Charge transfer with three strictly correlated electrons on 11 sites of a simple cubic lattice

A finite lattice model has three electrons, at most one per site. The sites are A (0,0,0), B (0,0,1), C (3,0,0), D (2,1,0), E (3,1,0), F (2,2,0), G (3,2,0), H (2,1,1), J (3,1,1), K (2,2,1), L (3,2,1). The Coulomb pair energy 60/r is rounded to w = 60, 42, 35, 30, 27, 24, 21, 20, 19, 18, 17, 16 at squared distances r² = 1, 2, 3, 4, 5, 6, 8, 9, 10, 11, 13, 14. For 0 ≤ x ≤ 0.6 the mean occupations are ρ = A 0.3, B x, C 0.6 − x, D 0.6 − x, E 0.3, F 0.2, G 0.2, H 0.3, J 0.2, K 0.3, L x. A plan is a mixture of configurations (lists of occupied sites) with these means, and V(x) is the least mean repulsion of any plan.

The pair energies are
   B  C  D  E  F  G  H  J  K  L
A 60 20 27 19 21 17 24 18 20 16
B    19 24 18 20 16 27 19 21 17
C       42 60 27 30 35 42 24 27
D          60 60 42 60 42 42 35
E             42 60 42 60 35 42
F                60 42 35 60 42
G                   35 42 42 60
H                      60 60 42
J                         42 60
K                            60

Lower bounds. For a potential u on the sites, let c be the least of repulsion minus summed u over the 165 configurations. Averaging over a plan gives V(x) ≥ c + Σ u_i ρ_i(x), a line of slope u_B + u_L − u_C − u_D. Each u below is optimal at the stated x, and a configuration that attains c is in brackets.
1. At x = 0, u = (2, 0, 36, 60, 60, 43, 41, 46, 48, 35, 31) has c = 87 − 110 = −23 (ADJ) and Σuρ = 126.9 − 65x, so V ≥ 103.9 − 65x.
2. At x = 0.6, u = (0, 0, 17, 40, 41, 43, 46, 46, 47, 49, 52) has c = 74 − 90 = −16 (AEK) and Σuρ = 102.2 − 5x, so V ≥ 86.2 − 5x.
3. Lines 1 and 2 cross at x ≈ 0.30, where u = (0, 0, 28, 52, 50, 41, 37, 52, 50, 41, 41) has c = 85 − 102 = −17 (AEH) and Σuρ = 116.5 − 39x, so V ≥ 99.5 − 39x.
4. Lines 1 and 3 cross at x ≈ 0.17, where u = (2, 0, 28, 58, 50, 45, 41, 48, 44, 39, 35) has c = 87 − 104 = −17 (ADJ) and Σuρ = 119.3 − 51x, so V ≥ 102.3 − 51x.
5. Lines 2 and 3 cross at x ≈ 0.39, where u = (0, 0, 24, 48, 46, 44, 44, 52, 50, 48, 48) has c = 74 − 94 = −20 (AEK) and Σuρ = 114.6 − 24x, so V ≥ 94.6 − 24x.
6. Lines 1 and 4 cross at x ≈ 0.11, where u = (2, 0, 30, 58, 52, 45, 41, 46, 44, 37, 33) has c = 87 − 104 = −17 (ADJ) and Σuρ = 119.9 − 55x, so V ≥ 102.9 − 55x.
7. Lines 3 and 4 cross at x ≈ 0.23, where u = (0, 0, 28, 56, 50, 45, 41, 48, 46, 41, 37) has c = 74 − 91 = −17 (AEK) and Σuρ = 118.5 − 47x, so V ≥ 101.5 − 47x.
8. Lines 3 and 5 cross at x ≈ 0.33, where u = (0, 0, 24, 50, 46, 46, 42, 54, 48, 48, 46) has c = 74 − 94 = −20 (AEK) and Σuρ = 116 − 28x, so V ≥ 96 − 28x.
9. Lines 2 and 5 cross at x ≈ 0.44, where u = (0, 0, 22, 43, 44, 41, 44, 49, 50, 47, 50) has c = 74 − 91 = −17 (AEK) and Σuρ = 108 − 15x, so V ≥ 91 − 15x.
10. Lines 3 and 8 cross at x ≈ 0.32, where u = (0, 0, 28, 52, 50, 44, 40, 52, 50, 44, 44) has c = 74 − 94 = −20 (AEK) and Σuρ = 118.6 − 36x, so V ≥ 98.6 − 36x.
11. Lines 2 and 9 cross at x = 0.48, where u = (0, 0, 20, 43, 44, 43, 46, 49, 50, 49, 52) has c = 74 − 93 = −19 (AEK) and Σuρ = 108.2 − 11x, so V ≥ 89.2 − 11x.

Upper bounds. At both ends, and wherever the highest line changes, a plan attains it:
x = 0: 0.3 CDK + 0.2 AEH + 0.2 CDG + 0.1 ADJ + 0.1 CFJ + 0.1 EFH costs 0.3·108 + 0.2·85 + 0.2·114 + 0.1·87 + 0.1·104 + 0.1·126 = 103.9.
Lines 1 and 6, x = 1/10 = 0.1: 0.2 ADJ + 0.2 CDK + 0.2 CGH + 0.1 AEK + 0.1 BEF + 0.1 CDL + 0.1 EFH costs 0.2·87 + 0.2·108 + 0.2·100 + 0.1·74 + 0.1·80 + 0.1·104 + 0.1·126 = 97.4.
Lines 6 and 4, x = 0.6/4 = 0.15: 0.25 AEK + 0.15 CDL + 0.15 CFH + 0.1 BDJ + 0.1 CGH + 0.05 ADJ + 0.05 BDG + 0.05 CDK + 0.05 DGJ + 0.05 EFH costs 0.25·74 + 0.15·104 + 0.15·104 + 0.1·85 + 0.1·100 + 0.05·87 + 0.05·82 + 0.05·108 + 0.05·126 + 0.05·126 = 94.65.
Lines 4 and 7, x = 0.8/4 = 0.2: 0.3 AEK + 0.2 CFH + 0.1 BDJ + 0.1 BDL + 0.1 CDL + 0.1 CGH + 0.1 DGJ costs 0.3·74 + 0.2·104 + 0.1·85 + 0.1·76 + 0.1·104 + 0.1·100 + 0.1·126 = 92.1.
Lines 7 and 3, x = 2/8 = 0.25: 0.25 AEK + 0.2 CGH + 0.15 BDL + 0.1 CDL + 0.05 AFJ + 0.05 BDJ + 0.05 BFJ + 0.05 CFH + 0.05 DJK + 0.05 EFH costs 0.25·74 + 0.2·100 + 0.15·76 + 0.1·104 + 0.05·74 + 0.05·85 + 0.05·74 + 0.05·104 + 0.05·126 + 0.05·126 = 89.75.
Lines 3 and 10, x = 0.9/3 = 0.3: 0.25 AEK + 0.2 BDL + 0.2 CGH + 0.1 BFJ + 0.05 AFJ + 0.05 CDL + 0.05 CFH + 0.05 DJK + 0.05 EHL costs 0.25·74 + 0.2·76 + 0.2·100 + 0.1·74 + 0.05·74 + 0.05·104 + 0.05·104 + 0.05·126 + 0.05·126 = 87.8.
Lines 10 and 8, x = 2.6/8 = 0.325: 0.25 AEK + 0.225 BDL + 0.2 CGH + 0.1 BFJ + 0.05 AFJ + 0.05 DJK + 0.05 EHL + 0.025 CFH + 0.025 CFL + 0.025 CHL costs 0.25·74 + 0.225·76 + 0.2·100 + 0.1·74 + 0.05·74 + 0.05·126 + 0.05·126 + 0.025·104 + 0.025·96 + 0.025·104 = 86.9.
Lines 8 and 5, x = 1.4/4 = 0.35: 0.25 AEK + 0.2 BDL + 0.15 BFJ + 0.15 CGH + 0.05 AGH + 0.05 CFL + 0.05 CHL + 0.05 DJK + 0.05 EHL costs 0.25·74 + 0.2·76 + 0.15·74 + 0.15·100 + 0.05·76 + 0.05·96 + 0.05·104 + 0.05·126 + 0.05·126 = 86.2.
Lines 5 and 9, x = 3.6/9 = 0.4: 0.2 AEK + 0.2 BDL + 0.2 BFJ + 0.1 AGH + 0.1 CGK + 0.1 CHL + 0.1 EHL costs 0.2·74 + 0.2·76 + 0.2·74 + 0.1·76 + 0.1·96 + 0.1·104 + 0.1·126 = 85.
Lines 9 and 11, x = 1.8/4 = 0.45: 0.2 BEK + 0.15 AGH + 0.15 BDL + 0.15 CFL + 0.1 AJK + 0.1 EHL + 0.05 AHL + 0.05 BFJ + 0.05 BGJ costs 0.2·74 + 0.15·76 + 0.15·76 + 0.15·96 + 0.1·80 + 0.1·126 + 0.05·82 + 0.05·74 + 0.05·77 = 84.25.
Lines 11 and 2, x = 3/6 = 0.5: 0.2 AHL + 0.2 BEK + 0.1 AGH + 0.1 BDL + 0.1 BEL + 0.1 BFJ + 0.1 CFL + 0.1 GJK costs 0.2·82 + 0.2·74 + 0.1·76 + 0.1·76 + 0.1·77 + 0.1·74 + 0.1·96 + 0.1·126 = 83.7.
x = 0.6: 0.3 AHL + 0.2 BEL + 0.1 BEK + 0.1 BFJ + 0.1 BFL + 0.1 BGK + 0.1 GJK costs 0.3·82 + 0.2·77 + 0.1·74 + 0.1·74 + 0.1·79 + 0.1·79 + 0.1·126 = 83.2.
Mixing neighbouring plans attains it in between, so V is exact throughout. Its greatest sag below its end-to-end chord is 5.79, and relative to that the largest gap was 56% with 2 lines, 17% with 3 or 4, 6.5% with 5 to 8 and 2.1% with 9 or 10.

At a kink two potentials are optimal, so their difference stops a combination of counts n from fluctuating:
x | slope | in every optimal plan
0.1 | −65 → −55 | n(FKL) − n(D) − 2n(J) − 3n(C) − 4n(E) = −3, and also n(CEJ) = 1
0.15 | −55 → −51 | n(HKL) − n(CE) = 0
0.2 | −51 → −47 | n(JKL) − n(AD) = 0
0.25 | −47 → −39 | n(HJL) − n(DFG) = 0
0.3 | −39 → −36 | n(FGKL) = 1
0.325 | −36 → −28 | n(K) − n(AB) − 2n(DJ) − 3n(CE) = −3
0.35 | −28 → −24 | n(GJL) − n(DFH) = 0
0.4 | −24 → −15 | 2n(L) − n(K) − 2n(CE) − 3n(FH) − 5n(D) = −3, and also n(DFHK) = 1
0.45 | −15 → −11 | n(FGKL) − n(C) = 1
0.5 | −11 → −5 | n(CDEHJ) = 1
For any bias b between −65 and −55, V(x) − bx is least at x = 0.1.